Diffusion coefficient of an exclusion process whose hops depend on four neighbours

Each site of an infinite chain is empty (0) or holds a particle (1). Strings of adjacent sites change at these rates:
001000 ⇌ 000100: 1 both ways
001001 ⇌ 000101: 2 both ways
001010 ⇌ 000110: 2 both ways
001011 ⇌ 000111: 3 both ways
011000 ⇌ 010100: 2 both ways
011001 ⇌ 010101: 3 both ways
011010 ⇌ 010110: 3 both ways
101000 ⇌ 100100: 2 both ways
101001 ⇌ 100101: 3 both ways
101010 ⇌ 100110: 3 both ways
111000 ⇌ 110100: 3 both ways
111011 ⇌ 110111: 1 both ways
In equilibrium the sites are independent, and 0, 1 have probabilities 2/3, 1/3. Particles are conserved, so there is no gap: if nothing else is conserved, hydrodynamics predicts that a wave of small wave number k relaxes at the rate Dk². Bound the Green–Kubo coefficient D.

Bounds are rounded outwards (lower ones down, upper ones up). Percentages come from the printed bounds, and the one after “at least” is rounded down.

The density is 1/3, and the particle number's variance per site is χ = 2/9. By the Varadhan–Spohn formula, Dχ is the infimum of ΣPc(d + δG)². The sum is over the forward moves, of probability P, rate c and particle displacement d, and δG is the change in any weighted count G of local patterns. G = 0 gives Dχ ≤ (32/729) + (16/729)(2) + (16/729)(2) + (8/729)(3) + (16/729)(2) + (8/729)(3) + (8/729)(3) + (16/729)(2) + (8/729)(3) + (8/729)(3) + (8/729)(3) + (2/729) = 34/81, so D ≤ 17/9.

Upper bounds. Let N count a pattern, with * for any site. Scaling one count optimally removes b²/A, where b = ΣPc·d·δG and A = ΣPc·δG². For G = N(1**11) − N(11**1), the flux Pc, in units of 1/59049, splits by (d, δG) as (1, −2): 192, (1, −1): 5504, (1, 0): 14994, (1, 1): 4032, (1, 2): 64. The distinct gains from a pattern of up to 5 sites that contains no 0, alone or less its mirror image:
G | b | A | D ≤
N(1**11) | −32/2187 | 0.1484 | 1.883
N(1*111) | −32/6561 | 632/19683 | 1.886
N(1**11) − N(11**1) | −64/2187 | 0.1788 | 1.868
N(1*111) − N(111*1) | −64/6561 | 0.06530 | 1.883
Together, N(1**11) − N(11**1) and N(1*11) − N(11*1) have A = [[3520,−960], [−960,5040]]/19683 and b = (−64/2187, 0). The weights −A⁻¹b = (63/365, 12/365) remove b·A⁻¹b, and give D ≤ 1.867.

Lower bounds. Take other reversible rates a, of either sign, on the same moves, such that forward minus backward rates in a window equal h(window less its last site) − h(window less its first). Then ΣPa·δG = 0 for every G, and Cauchy–Schwarz gives Dχ ≥ (ΣPad)²/Σ(Pa²/c).
With each rule padded to 6 sites, take a = 6 for 001000→000100, 4 for 001001→000101, 9 for 001010→000110, 2 for 001011→000111, 9 for 011000→010100, 7 for 011001→010101, 7 for 011010→010110, 4 for 101000→100100, 2 for 101001→100101, 7 for 101010→100110, 2 for 111000→110100, −7 for 111011→110111. Then h = 6[**1**] − 2[**1*1] + 3[**11*] − 5[**111] + 2[*1**1] − 5[*1*1*] + 5[*1*11] + 3[*11**] − 5[*111*] + 2[1**1*] − 2[1*1**] + 5[11*1*] − 5[111**], where brackets test a pattern. So Dχ ≥ (10/9)²/(3226/729), and D ≥ 1.255.

Optimizing over all patterns, or all such rates, within a window:
sites | independent choices of a | D ≥ | D ≤ | seconds
2 | – | – | 1.889 | <0.01
3 | – | – | 1.889 | <0.01
4 | – | – | 1.889 | <0.01
5 | – | – | 1.867 | 0.01
6 | 2 | 1.255 | 1.735 | 0.03
7 | – | – | 1.724 | 0.1
8 | 4 | 1.391 | 1.719 | 0.4
10 | 15 | 1.467 | – | 1

So 1.467 ≤ D ≤ 1.719, a width of 15% of the upper bound. The uncorrelated estimate G = 0 is too high by at least 9.8%. With the same rates at other densities (a on 8 sites, G on 7):
density | bound from G = 0 | D ≥ | D ≤
1/19 | 1.209 | 1.185 | 1.207
1/7 | 1.530 | 1.396 | 1.502
3/5 | 1.500 | 0.6532 | 1.154
9/11 | 0.8869 | 0.5292 | 0.6631